The muonic ion pμμ with rounded masses: from a local energy fitted at a few configurations to a proof

Particles 1, 2 and 3 move with masses 1, 1 and 9 and charges −1, −1 and 1, and their centre of mass is at rest. The distances of 1 and 2 from 3 are a and b, and from each other u. Throughout, ∇² stands for Σ∇ᵢ²/mᵢ and ∇f·∇g for Σ∇ᵢf·∇ᵢg/mᵢ, summed over the moving particles. E is the ground-state energy. In units with ħ = 1, in which the Coulomb energy of unit charges at unit distance is 1,
  H = −∇²/2 + V, with V = −1/a − 1/b + 1/u.
A large variational calculation gives E ≈ −0.47253 (computed), and the continuum starts at −0.45. The task is to prove a lower bound without a basis set.

Use Hylleraas's coordinates s = a + b, t = a − b and u. Let p = ab, and let c = (a² + b² − u²)/(2ab) be the cosine of the angle at 3. So V = 1/u − s/p, and the configurations are |t| ≤ u ≤ s. The lowest state is unique and has no nodes, so it is a function of s, t and u that is even in t. With Δ = ∇²,
  |∇s|² = 20/9 + 2c/9, |∇t|² = 20/9 − 2c/9, |∇u|² = 2, ∇s·∇t = 0, ∇s·∇u = s(1 − c)/u, ∇t·∇u = t(1 + c)/u, Δs = 20s/(9p), Δt = −20t/(9p), Δu = 4/u.

The local energy of φ = exp(−S) is
  W = Hφ/φ = V + ΔS/2 − |∇S|²/2.
For any state ψ of this form, integration by parts gives ⟨ψ|H − W|ψ⟩ = ∫|∇ψ − ψ∇φ/φ|²/2 ≥ 0, so E ≥ inf W (Barta's inequality). Here S must be finite inside the region. It may have cusps, but no kink across a surface, which would add a delta function to W. It is easy to choose the coefficients that maximize the lowest W on a sample of configurations, but that proves nothing, since the optimum tends to push W down wherever it is not sampled. So minimize W numerically to find a counterexample, a simple configuration where W is lower, add it to the sample, and optimize again. The coefficients are rounded one at a time, optimizing the rest again. Rounding can lower W a little. The final bound is a round number just below inf W, and its gap to E comes from the printed numbers. Where W can diverge, the constraint is that its leading coefficient is not negative. Limits are for ε → 0⁺.

Take S = αs + βu + γ(ln(10 + a) + ln(10 + b)) + δt²/(30 + u²) + ηt²/s, for which
  ∂S/∂s = α − ηt²/s² + γ/(2(10 + a)) + γ/(2(10 + b)),
  ∂S/∂t = 2ηt/s + γ/(2(10 + a)) − γ/(2(10 + b)) + 2δt/(30 + u²),
  ∂S/∂u = β − 2δt²u/(30 + u²)²,
  ΔS = 40η/(9s) + 40ηt²/(9s³) + 4β/u + 20αs/(9p) − 20ηt²/(3sp) − 4ηc/(9s) + 4ηt²c/(9s³) + 20γ/(9a(10 + a)) − 10γ/(9(10 + a)²) + 20γ/(9b(10 + b)) − 10γ/(9(10 + b)²) + 40δ/(9(30 + u²)) − 40δt²/(9p(30 + u²)) − 4δc/(9(30 + u²)) − 8δt²(1 + c)/(30 + u²)² − 12δt²/(30 + u²)² + 16δt²u²/(30 + u²)³.
The last three terms of S were picked by scanning about 45 simple ones, with constants sized from the variational wave function. That scan already optimized S over all configurations, and proved E ≥ −0.553 with
  S = 0.19s − 0.05u + 6(ln(10 + a) + ln(10 + b)) − 0.6t²/(30 + u²) − 0.05t²/s.
Here the coefficients are found again from a sample, and the known optimum's gap to E sets how finely to round, and when to stop.

Begin with a sample of typical configurations, drawn at random from the variational wave function and moved to the nearest points of a coarse grid:
  s = 8, t = 6, u = 6 (in line on the same side of 3): W ≈ −0.9762 + 1.27α + 0.3333β + 0.1038γ − 0.2225δ − 1.721η − (1.106α + 0.08277γ − 0.6219η)² − (β − 0.01604γ + 0.08264δ + 1.5η)²
  s = 8, t = 4, u = 6 (80° apart as seen from 3): W ≈ −0.5 + 0.7407α + 0.3333β + 0.05184γ − 0.03494δ − 0.2118η − (1.063α + 0.5227β + 0.0775γ − 0.02304δ − 0.2657η)² − (0.8525β − 0.004752γ + 0.01772δ + 0.4562η)² − (0.009797γ − 0.114δ − 0.9405η)²
  s = 12, t = 2, u = 8 (82° apart as seen from 3): W ≈ −0.218 + 0.381α + 0.25β + 0.0198γ + 0.0183δ + 0.156η − (1.06α + 0.606β + 0.0666γ − 0.00439δ − 0.0295η)² − (0.796β − 0.000704γ + 0.00187δ + 0.0598η)² − (0.00404γ − 0.0439δ − 0.344η)²
  s = 5, t = 2, u = 4 (98° apart as seen from 3): W ≈ −0.702 + 1.06α + 0.5β + 0.0807γ − 0.000371δ + 0.013η − (1.05α + 0.683β + 0.0843γ − 0.0103δ − 0.167η)² − (0.731β − 0.00189γ + 0.0144δ + 0.235η)² − (0.00657γ − 0.0887δ − 0.816η)²
  s = 5, t = 0, u = 4 (106° apart as seen from 3): W ≈ −0.55 + 0.889α + 0.5β + 0.064γ + 0.0497δ + 0.457η − (1.04α + 0.77β + 0.0831γ)² − (0.638β)²
  s = 3, t = 1, u = 1 (in line on the same side of 3): W ≈ −0.5 + 1.67α + 2β + 0.139γ + 0.0144δ + 0.202η − (1.11α + 0.0963γ − 0.123η)² − (β − 0.00379γ + 0.0624δ + 0.667η)²

Round 1. The best coefficients for the sample are about η = 0.98, δ = −8.6, γ = −0.58, β = −0.27 and α = 0.65, and the lowest W in it is then −0.331. That is above the computed E, so W must be lower somewhere else.
A counterexample is s = ε + ε², t = ε, u = ε (both at 3, in line on the same side of 3), where
  ε²W → 20α/9 + 2γ/9 − 20η/3 − 2.
With these coefficients that is −7.2, so W → −∞. Add it to the sample.

Round 2. The best coefficients for the sample are about η = −0.29, δ = −0.39, γ = −16.9, β = 0.0075 and α = 1.72, and the lowest W in it is then −0.461. That is above the computed E, so W must be lower somewhere else.
A counterexample is s = ε, t = 0, u = ε (both at 3, in line on opposite sides of 3), where
  εW → 40α/9 + 2β + 4γ/9 + 22η/9 − 3.
With these coefficients that is −3.6, so W → −∞. Add it to the sample.

Round 3. The best coefficients for the sample are about η = −0.056, δ = −0.62, γ = 5.4, β = −0.058 and α = 0.2, and the lowest W in it is then −0.519.
A counterexample is s = 1, t = 0, u = 1 (in line on opposite sides of 3), where
  W ≈ −3 + 4.444α + 2β + 0.4132γ + 0.07885δ + 2.444η − (α + β + 0.09524γ)².
With these coefficients that is −0.612. Add it to the sample.

Round 4. The best coefficients for the sample are about η = −0.044, δ = −0.73, γ = 5.6, β = −0.075 and α = 0.21, and the lowest W in it is then −0.522.
A counterexample is s = 1/ε + 0.3, t = 1/ε, u = 1/ε (particle 1 far away, in line on the same side of 3), where
  W tends to about −6.6667 + 7.4074α + 0.7244γ − 22.222η − (1.1055α + 0.05446γ − 1.1055η)² − (β − 0.049261γ + 2η)².
With these coefficients that is −0.612. Add it to the sample.

Round 5. The best coefficients for the sample are about η = −0.049, δ = −0.61, γ = 5.8, β = −0.056 and α = 0.19, and the lowest W in it is then −0.525.
A counterexample is s = 2, t = 0, u = 2 (in line on opposite sides of 3), where
  W ≈ −1.5 + 2.222α + β + 0.1928γ + 0.0719δ + 1.222η − (α + β + 0.09091γ)².
With these coefficients that is −0.556. Add it to the sample.

Round 6. The best coefficients for the sample are about η = −0.044, δ = −0.79, γ = 5.1, β = −0.081 and α = 0.276, and the lowest W in it is then −0.529.
A counterexample is s = 1002, t = 1000, u = 1000 (in line on the same side of 3), where
  W ≈ −1 + 1.112α + 0.002β + 0.09642γ − 0.002224δ − 3.319η − (1.106α + 0.0508γ − 1.101η)² − (β − 0.04496γ + 0.00000006δ + 1.996η)².
With these coefficients that is −0.588. Add it to the sample.

Round 7. The best coefficients for the sample are about η = −0.036, δ = −0.5, γ = 7, β = −0.039 and α = 0.102, and the lowest W in it is then −0.533.
A counterexample is s = 6, t = 4, u = 5 (84° apart as seen from 3), where
  W ≈ −1 + 1.333α + 0.4β + 0.1088γ − 0.1251δ − 1.245η − (1.059α + 0.5097β + 0.08346γ − 0.02696δ − 0.4708η)² − (0.8603β − 0.006199γ + 0.02889δ + 0.6819η)² − (0.0111γ − 0.1332δ − 1.221η)².
With these coefficients that is −0.554. Add it to the sample.

Round 8. The best coefficients for the sample are about η = −0.034, δ = −0.91, γ = 6.8, β = −0.053 and α = 0.13, and the lowest W in it is then −0.545.
A counterexample is s = 1/ε + 1, t = 1/ε, u = 1/ε (particle 1 far away, in line on the same side of 3), where
  W tends to about −2 + 2.222α + 0.2066γ − 6.667η − (1.106α + 0.05264γ − 1.106η)² − (β − 0.04762γ + 2η)².
With these coefficients that is −0.568. Add it to the sample.

Round 9. The best coefficients for the sample are about η = −0.041, δ = −0.88, γ = 6.8, β = −0.058 and α = 0.13, and the lowest W in it is then −0.548.
No configuration is much lower now. With S = 0.13s − 0.058u + 6.8(ln(10 + a) + ln(10 + b)) − 0.88t²/(30 + u²) − 0.041t²/s, the inequality W ≥ −0.56, with its denominators cleared, was verified rigorously for all configurations by Bernstein subdivision. That proves E ≥ −0.56, which leaves a gap of 0.087 to the computed E. This bound is worse than the −0.553 that the scan had already proved. Without rounding, the lowest W in the sample could reach −0.546 (computed). So no coefficients can give more than about that, and the rest of the gap needs more terms.